A ladder of bounds on the lowest ¹Ag, ³B₂u and ¹B₂u levels of Li₂H₂⁶⁺ (60° rhombus, R = 2 bohr)

Two electrons move in the continuum around fixed nuclei: H(1), Li(1), H(2) and Li(2) go round a rhombus of side R, whose angle at H(1) is 60°, where R = 2. In atomic units Ĥ = h₁ + h₂ + 1/r₁₂, with h = −∇²/2 − 1/r_H(1) − 3/r_Li(1) − 1/r_H(2) − 3/r_Li(2). Energies omit the nuclear repulsion, 4·3/2 + 9/2 + 1/3.464 ≈ 10.789. The point group is D2h, with H(1) at (1.73, 0, 0), Li(1) at (0, 1.00, 0), H(2) at (−1.73, 0, 0) and Li(2) at (0, −1.00, 0). In each of the sectors ¹Ag (totally symmetric), ³B₂u (transforming like y) and ¹B₂u, the levels are E₀ ≤ E₁ ≤ …, with each multiplet counted once. Enclose E₀.

Bounds are rounded outwards (lower ones and ρ down, upper ones up). Percentage gaps come from the printed numbers.

The simplest bound unites the centres. With the hydrogen-like g_A = −∇²/2 − 8/r_A, h = (1/8)g_H(1) + (3/8)g_Li(1) + (1/8)g_H(2) + (3/8)g_Li(2), so dropping the repulsion and filling each g's shells gives at least −64 for singlets (1s²) and −40 for triplets (1s 2s). The states of h below −2.36 are counted by the eigenvalues above 1 of its Birman–Schwinger kernel. Expanding that in 1540 Sturmians, with a bound on the rest, shows that eigenvalue number 13 is at most 0.974, so there are only 12: 4×ag + 2×b₂u + 2×b₃u + b₁u + b₁g + b₃g + b₂g. Gaussian orbitals |i⟩ approximate those, and 2×b₂u + 3×ag + b₁u + b₃u + b₁g + b₃g more allow for correlation. Bounds on their residuals prove h ≥ Σ eᵢ|i⟩⟨i| − 2.36(1 − P), where P projects on all 21. These are the main ones used below, with their radius about the centre of charge, their mean inverse distance from each kind of centre (which shows where they sit) and their e:

orbital | √⟨r²⟩ | ⟨1/r_H(1)⟩ | ⟨1/r_Li(1)⟩ | e
1ag | 1.09 | 0.51 | 1.69 | −7.132
1b₂u | 1.14 | 0.50 | 1.80 | −6.918
2ag | 1.33 | 0.66 | 0.92 | −4.012
3ag | 1.9 | 0.62 | 0.63 | −3.247
2b₂u | 2.3 | 0.41 | 0.65 | −2.841

¹Ag has 7·8/2 (ag⊗ag) + 4·5/2 (b₂u⊗b₂u) + 3·4/2 (b₃u⊗b₃u) + 2·3/2 (b₁u⊗b₁u) + 2·3/2 (b₁g⊗b₁g) + 2·3/2 (b₃g⊗b₃g) + 1·2/2 (b₂g⊗b₂g) = 54 configurations. ³B₂u has 7·4 (ag⊗b₂u) + 3·2 (b₃u⊗b₁g) + 2·2 (b₁u⊗b₃g) = 38 configurations. ¹B₂u has 7·4 (ag⊗b₂u) + 3·2 (b₃u⊗b₁g) + 2·2 (b₁u⊗b₃g) = 38 configurations. Without repulsion a configuration has its bare energy, the sum of its e. A state with an electron outside P is only known to lie above −7.132 − 2.36 = −9.492, a ceiling on every bound from these orbitals. Bazley's projection restores part of the repulsion: by Cauchy–Schwarz, 1/r₁₂ is at least the operator that is (Q r₁₂ Q)⁻¹ on a set Q of configurations and 0 elsewhere, so that replacement lowers every level.

Alone in Q, a configuration is lifted by 1/⟨r₁₂⟩, which is less than its true ⟨1/r₁₂⟩, while the others stay at their bare energies. The lowest few are:

sector | configuration | bare | ⟨r₁₂⟩ | bare + 1/⟨r₁₂⟩ | ⟨1/r₁₂⟩
¹Ag | (1ag)² | −7.132 − 7.132 = −14.264 | 1.353 | −13.52 | 1.17
¹Ag | (1b₂u)² | −6.918 − 6.918 = −13.836 | 1.392 | −13.12 | 1.23
¹Ag | 1ag 2ag | −7.132 − 4.012 = −11.144 | 1.561 | −10.50 | 0.909
¹Ag | 1ag 3ag | −7.132 − 3.247 = −10.379 | 2.020 | −9.88 | 0.674
³B₂u | 1ag 1b₂u | −7.132 − 6.918 = −14.050 | 2.012 | −13.55 | 0.528
³B₂u | 1b₂u 2ag | −6.918 − 4.012 = −10.930 | 1.698 | −10.34 | 0.698
³B₂u | 1b₂u 3ag | −6.918 − 3.247 = −10.165 | 2.089 | −9.69 | 0.595
³B₂u | 1ag 2b₂u | −7.132 − 2.841 = −9.973 | 2.322 | −9.54 | 0.530
¹B₂u | 1ag 1b₂u | −7.132 − 6.918 = −14.050 | 0.7363 | −12.69 | 1.86
¹B₂u | 1b₂u 2ag | −6.918 − 4.012 = −10.930 | 1.547 | −10.28 | 0.896
¹B₂u | 1b₂u 3ag | −6.918 − 3.247 = −10.165 | 2.040 | −9.67 | 0.643
¹B₂u | 1ag 2b₂u | −7.132 − 2.841 = −9.973 | 2.301 | −9.54 | 0.609

With Q made of all configurations of the lowest orbitals (27 s in all), each sector's first two levels are bounded as follows:

orbitals | size of Q in ¹Ag | E₀ ≥ | E₁ ≥ | size of Q in ³B₂u | E₀ ≥ | E₁ ≥ | size of Q in ¹B₂u | E₀ ≥ | E₁ ≥
1 | 1 | −13.836 | −13.525 | 0 | −14.050 | −10.930 | 0 | −14.050 | −10.930
2 | 2 | −13.597 | −12.644 | 1 | −13.553 | −10.930 | 1 | −12.692 | −10.930
3 | 3 | −13.597 | −12.643 | 1 | −13.553 | −10.930 | 1 | −12.692 | −10.930
4 | 5 | −13.595 | −12.605 | 2 | −13.547 | −10.331 | 2 | −12.658 | −10.249
6 | 9 | −13.585 | −12.601 | 3 | −13.540 | −10.329 | 3 | −12.658 | −10.247
9 | 13 | −13.585 | −12.581 | 8 | −13.538 | −10.324 | 8 | −12.636 | −10.243
12 | 20 | −13.583 | −12.571 | 11 | −13.538 | −10.323 | 11 | −12.625 | −10.240
16 | 33 | −13.580 | −12.532 | 20 | −13.534 | −10.289 | 20 | −12.587 | −10.183
21 | 54 | −13.572 | −12.458 | 38 | −13.529 | −10.283 | 38 | −12.509 | −10.169

For a normalized ψ of K symmetrized correlated Gaussians, λ = ⟨Ĥ⟩ is an upper bound and r = (Ĥ − λ)ψ is the residual. If λ < ρ ≤ E₁, then (Ĥ − E₀)(Ĥ − ρ) ≥ 0, which gives Temple's E₀ ≥ λ − ‖r‖²/(ρ − λ). Even with half its kinetic energy, h is certified to stay above −13.9. So with T the electrons' kinetic energy and any s > 0, Ĥ + c ≥ (T + s)/2 for c = 27.8 + s/2. Dividing the product by Ĥ + c discounts the residual's short wavelengths, and gives the weighted bound E₀ ≥ λ − μ(ρ + c)/(ρ − λ) for a certified μ ≥ 2⟨r|(T + s)⁻¹|r⟩. Both norms are rounded up far enough to cover the rounding of λ.

¹Ag has ρ = −12.458, s = 5 and c = 30.3:

K | λ | ‖r‖² | μ | Temple's bound | weighted bound | seconds
2 | −13.340 | 43.4 | 0.440 | −62.6 | −22.241 | 0.2
4 | −13.498 | 29.3 | 0.118 | −41.7 | −15.523 | 0.4
8 | −13.551 | 13.6 | 0.0213 | −26.0 | −13.899 | 0.9
16 | −13.5600 | 7.49 | 0.00451 | −20.36 | −13.6331 | 1.9
32 | −13.56202 | 3.28 | 0.000549 | −16.54 | −13.57090 | 4.5
64 | −13.562215 | 1.13 | 4.29×10⁻⁵ | −14.59 | −13.562909 | 13
128 | −13.5622303 | 0.457 | 3.70×10⁻⁶ | −13.977 | −13.5622901 | 42

In the last row ρ − λ = 1.1042303, so the weighted bound subtracts 3.70×10⁻⁶·17.842/1.1042303 ≤ 0.0000598.

³B₂u has ρ = −10.283, s = 5 and c = 30.3:

K | λ | ‖r‖² | μ | Temple's bound | weighted bound | seconds
2 | −13.329 | 43.5 | 0.422 | −27.7 | −16.103 | 0.2
4 | −13.477 | 29.1 | 0.106 | −22.59 | −14.142 | 0.3
8 | −13.5187 | 9.27 | 0.00902 | −16.39 | −13.5746 | 0.8
16 | −13.52260 | 5.74 | 0.00144 | −15.30 | −13.53150 | 1.8
32 | −13.52314 | 2.10 | 0.000168 | −14.172 | −13.52418 | 4.0
64 | −13.5232011 | 0.781 | 1.42×10⁻⁵ | −13.765 | −13.5232889 | 12
128 | −13.52320606 | 0.402 | 1.45×10⁻⁶ | −13.648 | −13.52321502 | 47

In the last row ρ − λ = 3.24020606, so the weighted bound subtracts 1.45×10⁻⁶·20.017/3.24020606 ≤ 0.00000896.

¹B₂u has ρ = −10.169, s = 5 and c = 30.3:

K | λ | ‖r‖² | μ | Temple's bound | weighted bound | seconds
2 | −12.149 | 35.3 | 0.392 | −30.0 | −16.135 | 0.1
4 | −12.293 | 22.8 | 0.111 | −23.1 | −13.346 | 0.3
8 | −12.332 | 13.3 | 0.0268 | −18.49 | −12.582 | 0.6
16 | −12.3433 | 7.54 | 0.00623 | −15.82 | −12.4010 | 1.7
32 | −12.34574 | 3.44 | 0.000843 | −13.93 | −12.35354 | 4.5
64 | −12.346080 | 1.01 | 7.19×10⁻⁵ | −12.811 | −12.346745 | 14
128 | −12.3461062 | 0.489 | 6.63×10⁻⁶ | −12.571 | −12.3461676 | 47

In the last row ρ − λ = 2.1771062, so the weighted bound subtracts 6.63×10⁻⁶·20.131/2.1771062 ≤ 0.0000614.

Here are the lower bounds together. In brackets is each one's gap to the best upper bound, relative to the ionization energy (the ion's ground energy, from a separate trial function, less this level's upper bound: −7.130 + 13.562 = 6.432 for ¹Ag, −7.130 + 13.523 = 6.393 for ³B₂u, −7.130 + 12.346 = 5.216 for ¹B₂u).

method | ¹Ag | ³B₂u | ¹B₂u
united centres | −64 (784%) | −40 (414%) | −64 (990%)
bare | −14.264 (11%) | −14.050 (8.2%) | −14.050 (33%)
Bazley, one configuration | −13.836 (4.3%) | −13.553 (0.47%) | −12.692 (6.6%)
Bazley, 21 orbitals | −13.572 (0.15%) | −13.529 (0.091%) | −12.509 (3.1%)
Temple | −13.977 (6.4%) | −13.648 (2.0%) | −12.571 (4.3%)
weighted | −13.5622901 (0.00093%) | −13.52321502 (0.00014%) | −12.3461676 (0.0012%)
E₀ ∈ | [−13.5622901, −13.5622303] | [−13.52321502, −13.52320606] | [−12.3461676, −12.3461062]

³B₂u − ¹Ag is in [0.03901528, 0.03908404], and the first row whose bound on ³B₂u proves that order is "Bazley, one configuration". ¹B₂u − ¹Ag is in [1.2160627, 1.2161839], and the first row whose bound on ¹B₂u proves that order is "Bazley, one configuration". Adding at least 10.788 for the centres puts ¹Ag above −2.775, at least 6.225 above separated ground-state Li²⁺ + Li²⁺ + H⁺ + H⁺ (−9/2 − 9/2 = −9). Adding at least 10.788 for the centres puts ³B₂u above −2.736, at least 6.264 above separated ground-state Li²⁺ + Li²⁺ + H⁺ + H⁺. The lowest triplet is ³B₂u, as the same methods give ³B₃u ≥ −10.568, ³Ag ≥ −10.482, ³B₁g ≥ −10.354 and at least −10.174 in every other sector. The last trial functions have these means, which are not bounds (Σ runs over the electrons, and equivalent centres are averaged):

state | kinetic energy | r₁₂ | 1/r₁₂ | Σ1/r_H(1) | Σ1/r_Li(1)
¹Ag | 8.658 | 1.99 | 0.554 | 1.015 | 3.457
³B₂u | 8.989 | 2.04 | 0.519 | 1.010 | 3.502
¹B₂u | 7.282 | 0.876 | 1.545 | 1.023 | 3.188